Bounds on the charge gap of a C₁₄H₁₄ non-Kekulé diradical with one hexagon in the Hubbard model

The molecule is C₁₄H₁₄, with the SMILES [CH2]C([CH2])=Cc1ccc(C=C)cc1C=C. Its 14 carbons, numbered in that order, have one π orbital each, and the 14 bonds are 1–2–3, 4–5–…–10, 11–12–13–14, 2–4, 5–12 and 8–11. The Hamiltonian is H = −t Σ hᵢⱼ + U Σ nᵢ↑nᵢ↓, where hᵢⱼ = Σσ (c†ᵢσ cⱼσ + h.c.) hops along a bond. Here t = 1 and U = 6, so energies are in units of t.

E(N) is the lowest energy of this finite lattice model with N π electrons and any spin. We bound Δ = E(15) + E(13) − 2E(14), the model's ionization energy less its electron affinity.

Bounds are rounded outwards (lower ones down, upper ones up). Differences and percentages come from the printed numbers.

The Hückel levels are ±2.3172, ±1.8478, ±1.5850, ±1.2698, ±0.7654, ±0.7111 and 0 (twice), so 14 free electrons leave an open shell, with two in the two orbitals at 0. The graph is bipartite, so particle–hole symmetry gives E(15) = E(13) + 6.

energy | N = 13 | N = 14 | N = 15 | second difference
free electrons | −16.9926 | −16.9926 | −16.9926 | 0.0000
least interaction energy | 0 | 0 | 6 | 6
best determinant found (upper bounds) | −5.476 | −4.504 | 0.524 | 4.056
matrix-product state (upper bounds) | −7.371 | −5.760 | −1.371 | 2.778

To prove Δ > 0, lower bounds on E(13) and E(15) must add up to more than 2×(−5.760) = −11.520. For each N we minimize ⟨H⟩ over moments for which ⟨A†B⟩ is a positive semidefinite matrix and ⟨A†(Σnᵢ − N)⟩ = 0, averaging over the symmetry (1↔3), and verify the dual solution in interval arithmetic. For N = 13 and 15 every multiplet has a member with total Sᶻ = ½, so that is fixed too. Rung 0 draws A and B from 1, cᵢσ, nᵢ, nᵢ↑nᵢ↓, cᵢ↑cᵢ↓ and the spins Sᵢ, and each later rung adds a family, all together with adjoints, spin-rotated images and i ↔ j.

rung | added | most moments | seconds | E(13) ≥ | E(14) ≥ | E(15) ≥ | Δ ≥ | Δ ≤
0 | – | 1063 | 2.3 | −16.993 | −16.993 | −10.993 | −16.466 | 25.244
1 | nᵢ↓cᵢ↑ on the 14 atoms | 1535 | 3.8 | −9.178 | −7.264 | −3.178 | −0.836 | 5.786
2 | Sᶻᵢcⱼ↑ + S⁻ᵢcⱼ↓ on the 14 bonds | 3334 | 26 | −8.314 | −6.460 | −2.314 | 0.892 | 4.178
3 | Sᵢ×Sⱼ on the 14 bonds | 3636 | 33 | −8.271 | −6.259 | −2.271 | 0.978 | 3.776

Rung 2 is the first to prove Δ > 0. By the last, 14 electrons are favoured over both 13 and 15 for every chemical potential between −5.760 + 8.271 = 2.511 and −2.271 + 5.760 = 3.489. Rung 3 shows that the determinants' 4.056 is too high. The last brackets on the three energies are 0.900, 0.499 and 0.900 wide, which makes that on Δ 2.798 wide, or 101% of the trial states' |Δ|.

Rung 1 gives these bounds when it is told less about the sector.

rung 1 with | E(13) ≥ | E(14) ≥ | E(15) ≥ | Δ ≥ | Δ ≤
no condition on Sᶻ | −9.206 | −7.264 | −3.206 | −0.892 | 5.786
only ⟨Σnᵢ⟩ = N | −9.206 | −7.264 | −3.206 | −0.892 | 5.786

These are some of the last rung's uncertified moments, with the symmetry-averaged trial states' in brackets.

moment | N = 13 | N = 14 | N = 15
⟨n₁⟩ | 0.960 (0.979) | 1.000 (1.000) | 1.040 (1.022)
⟨n₂⟩ | 0.914 (0.949) | 1.000 (1.000) | 1.086 (1.051)
⟨n₄⟩ | 0.907 (0.875) | 1.000 (1.000) | 1.093 (1.125)
⟨n₅⟩ | 0.889 (0.866) | 1.000 (1.000) | 1.111 (1.134)
⟨n₆⟩ | 0.923 (0.917) | 1.000 (1.000) | 1.077 (1.083)
⟨n₇⟩ | 0.924 (0.925) | 1.000 (1.000) | 1.076 (1.075)
⟨n₈⟩ | 0.894 (0.875) | 1.000 (1.000) | 1.106 (1.125)
Σ⟨nᵢ↑nᵢ↓⟩ | 0.624 (0.691) | 0.838 (0.803) | 1.624 (1.691)

For other values of U rung 2 gives:

U | E(13) | E(14) | E(15) | Δ ≥ | trial Δ | Δ ≤
1 | [−14.444, −14.322] | [−14.097, −13.950] | [−13.444, −13.322] | 0.012 | 0.256 | 0.550
2 | [−12.490, −12.169] | [−11.757, −11.449] | [−10.490, −10.169] | −0.082 | 0.560 | 1.176
4 | [−9.879, −9.153] | [−8.484, −7.870] | [−5.879, −5.153] | −0.018 | 1.434 | 2.662
8 | [−7.300, −6.253] | [−5.150, −4.480] | [0.700, 1.748] | 2.360 | 4.455 | 5.795
16 | [−5.421, −4.358] | [−2.759, −2.332] | [10.579, 11.642] | 9.822 | 11.948 | 12.802